Conserved strings in an Ising model with transverse fields on some sites on a strip of three triangles

Each site has a spin ½ with Pauli matrices X, Y, Z, and a string is a product of these. Find the lowest eigenvalue E₀, and the next, of
  (a) H = Z₁Z₂ + Z₁Z₃ + Z₂Z₃ + Z₂Z₄ + Z₃Z₄ + Z₃Z₅ + Z₄Z₅ − X₂
  (b) H = 2Z₁Z₂ + 2Z₁Z₃ + Z₂Z₃ + 4Z₂Z₄ + Z₃Z₄ + 2Z₃Z₅ + 2Z₄Z₅ − 3X₅
  (c) H = Z₁Z₂ + 4Z₁Z₃ + 2Z₂Z₃ + Z₂Z₄ + 2Z₃Z₄ + 4Z₃Z₅ + Z₄Z₅ − 3X₄
  (d) H = −Z₁Z₂ − Z₁Z₃ − Z₂Z₃ − Z₂Z₄ − Z₃Z₄ − Z₃Z₅ − Z₄Z₅ − X₂

Lower bounds are rounded down. Percentages come from the rounded numbers as printed.

(a) A sum Σ aP of mutually anticommuting strings squares to Σ a², so it is at least −√(Σ a²). Splitting the terms into such groups,
  −X₂ + Z₁Z₂ ≥ −√(1 + 1) = −√2
  Z₁Z₃ + Z₂Z₃ + Z₂Z₄ + Z₃Z₄ + Z₃Z₅ + Z₄Z₅ ≥ −6 (term by term)
and E₀ ≥ −6 − √2 ≥ −7.4143.

The independent strings q₁ = Z₁Z₃, q₂ = Z₁Z₄ and q₃ = Z₃Z₅ commute with each other and with every term, so each can be set to ±1. Since Z₂Z₃ = q₁·Z₁Z₂, Z₂Z₄ = q₂·Z₁Z₂, Z₁Z₃ = q₁, Z₃Z₄ = q₁q₂, Z₃Z₅ = q₃, Z₄Z₅ = q₁q₂q₃,
  H = q₁ + q₁q₂ + q₃ + q₁q₂q₃ + (1 + q₁ + q₂)Z₁Z₂ − X₂.
Here Z₁Z₂ and X₂ anticommute. In a sector their sum is traceless, and gives a square root with either sign.

Each row is a sector. Its lowest level is the constant, if any, minus the length of each vector of coefficients.
q₁ q₂ q₃ | constant | coefficients of Z₁Z₂, X₂ | lowest level
+ + + | 4 | (3, −1) | 4 − √10 ≈ 0.838
+ + − | 0 | (3, −1) | −√10 ≈ −3.162
+ − + | 0 | (1, −1) | −√2 ≈ −1.414
+ − − | 0 | (1, −1) | −√2 ≈ −1.414
− + + | −2 | (1, −1) | −2 − √2 ≈ −3.414
− + − | −2 | (1, −1) | −2 − √2 ≈ −3.414
− − + | 2 | (−1, −1) | 2 − √2 ≈ 0.586
− − − | −2 | (−1, −1) | −2 − √2 ≈ −3.414

Each choice of the q's and of the roots' signs holds two states. So E₀ = −2 − √2 ≈ −3.4142, with six states. The next level is −√10, and the gap is 2 + √2 − √10 ≈ 0.2519. The first bound was 117% too low.

(b) Grouping the terms,
  −3X₅ + 2Z₃Z₅ ≥ −√(9 + 4) = −√13
  2Z₁Z₂ + 2Z₁Z₃ + Z₂Z₃ + 4Z₂Z₄ + Z₃Z₄ + 2Z₄Z₅ ≥ −12 (term by term)
and E₀ ≥ −12 − √13 ≥ −15.6056.

The independent strings q₁ = Z₁Z₂, q₂ = Z₁Z₃ and q₃ = Z₂Z₄ commute with each other and with every term, so each can be set to ±1. Since Z₄Z₅ = q₁q₂q₃·Z₃Z₅, Z₁Z₂ = q₁, Z₁Z₃ = q₂, Z₂Z₃ = q₁q₂, Z₂Z₄ = q₃, Z₃Z₄ = q₁q₂q₃,
  H = 2q₁ + 2q₂ + q₁q₂ + 4q₃ + q₁q₂q₃ + (2 + 2q₁q₂q₃)Z₃Z₅ − 3X₅.
Here Z₃Z₅ and X₅ anticommute. In a sector their sum is traceless, and gives a square root with either sign.

q₁ q₂ q₃ | constant | coefficients of Z₃Z₅, X₅ | lowest level
+ + + | 10 | (4, −3) | 5
+ + − | 0 | (0, −3) | −3
+ − + | 2 | (0, −3) | −1
+ − − | −4 | (4, −3) | −9
− + + | 2 | (0, −3) | −1
− + − | −4 | (4, −3) | −9
− − + | 2 | (4, −3) | −3
− − − | −8 | (0, −3) | −11

Each choice of the q's and of the roots' signs holds two states. So E₀ = −11, with two states. The next level is −9, and the gap is 2. The first bound was 42% too low.

(c) Grouping the terms,
  −3X₄ + 2Z₃Z₄ ≥ −√(9 + 4) = −√13
  Z₁Z₂ + 4Z₁Z₃ + 2Z₂Z₃ + Z₂Z₄ + 4Z₃Z₅ + Z₄Z₅ ≥ −13 (term by term)
and E₀ ≥ −13 − √13 ≥ −16.6056.

The independent strings q₁ = Z₁Z₂, q₂ = Z₁Z₃ and q₃ = Z₂Z₅ commute with each other and with every term, so each can be set to ±1. Since Z₃Z₄ = q₁q₂·Z₂Z₄, Z₄Z₅ = q₃·Z₂Z₄, Z₁Z₂ = q₁, Z₁Z₃ = q₂, Z₂Z₃ = q₁q₂, Z₃Z₅ = q₁q₂q₃,
  H = q₁ + 4q₂ + 2q₁q₂ + 4q₁q₂q₃ + (1 + 2q₁q₂ + q₃)Z₂Z₄ − 3X₄.
Here Z₂Z₄ and X₄ anticommute. In a sector their sum is traceless, and gives a square root with either sign.

q₁ q₂ q₃ | constant | coefficients of Z₂Z₄, X₄ | lowest level
+ + + | 11 | (4, −3) | 6
+ + − | 3 | (2, −3) | 3 − √13 ≈ −0.606
+ − + | −9 | (0, −3) | −12
+ − − | −1 | (−2, −3) | −1 − √13 ≈ −4.606
− + + | −3 | (0, −3) | −6
− + − | 5 | (−2, −3) | 5 − √13 ≈ 1.394
− − + | 1 | (4, −3) | −4
− − − | −7 | (2, −3) | −7 − √13 ≈ −10.606

Each choice of the q's and of the roots' signs holds two states. So E₀ = −12, with two states. The next level is −7 − √13, and the gap is 5 − √13 ≈ 1.3944. The first bound was 38% too low.

(d) Grouping the terms,
  −X₂ − Z₁Z₂ ≥ −√(1 + 1) = −√2
  −Z₁Z₃ − Z₂Z₃ − Z₂Z₄ − Z₃Z₄ − Z₃Z₅ − Z₄Z₅ ≥ −6 (term by term)
and E₀ ≥ −6 − √2 ≥ −7.4143.

The independent strings q₁ = Z₁Z₃, q₂ = Z₁Z₄ and q₃ = Z₃Z₅ commute with each other and with every term, so each can be set to ±1. Since Z₂Z₃ = q₁·Z₁Z₂, Z₂Z₄ = q₂·Z₁Z₂, Z₁Z₃ = q₁, Z₃Z₄ = q₁q₂, Z₃Z₅ = q₃, Z₄Z₅ = q₁q₂q₃,
  H = −q₁ − q₁q₂ − q₃ − q₁q₂q₃ + (−1 − q₁ − q₂)Z₁Z₂ − X₂.
Here Z₁Z₂ and X₂ anticommute. In a sector their sum is traceless, and gives a square root with either sign.

q₁ q₂ q₃ | constant | coefficients of Z₁Z₂, X₂ | lowest level
+ + + | −4 | (−3, −1) | −4 − √10 ≈ −7.162
+ + − | 0 | (−3, −1) | −√10 ≈ −3.162
+ − + | 0 | (−1, −1) | −√2 ≈ −1.414
+ − − | 0 | (−1, −1) | −√2 ≈ −1.414
− + + | 2 | (−1, −1) | 2 − √2 ≈ 0.586
− + − | 2 | (−1, −1) | 2 − √2 ≈ 0.586
− − + | −2 | (1, −1) | −2 − √2 ≈ −3.414
− − − | 2 | (1, −1) | 2 − √2 ≈ 0.586

Each choice of the q's and of the roots' signs holds two states. So E₀ = −4 − √10 ≈ −7.1623, with two states. The next level is −2 − √2, and the gap is 2 − √2 + √10 ≈ 3.7481. The first bound was 3.5% too low.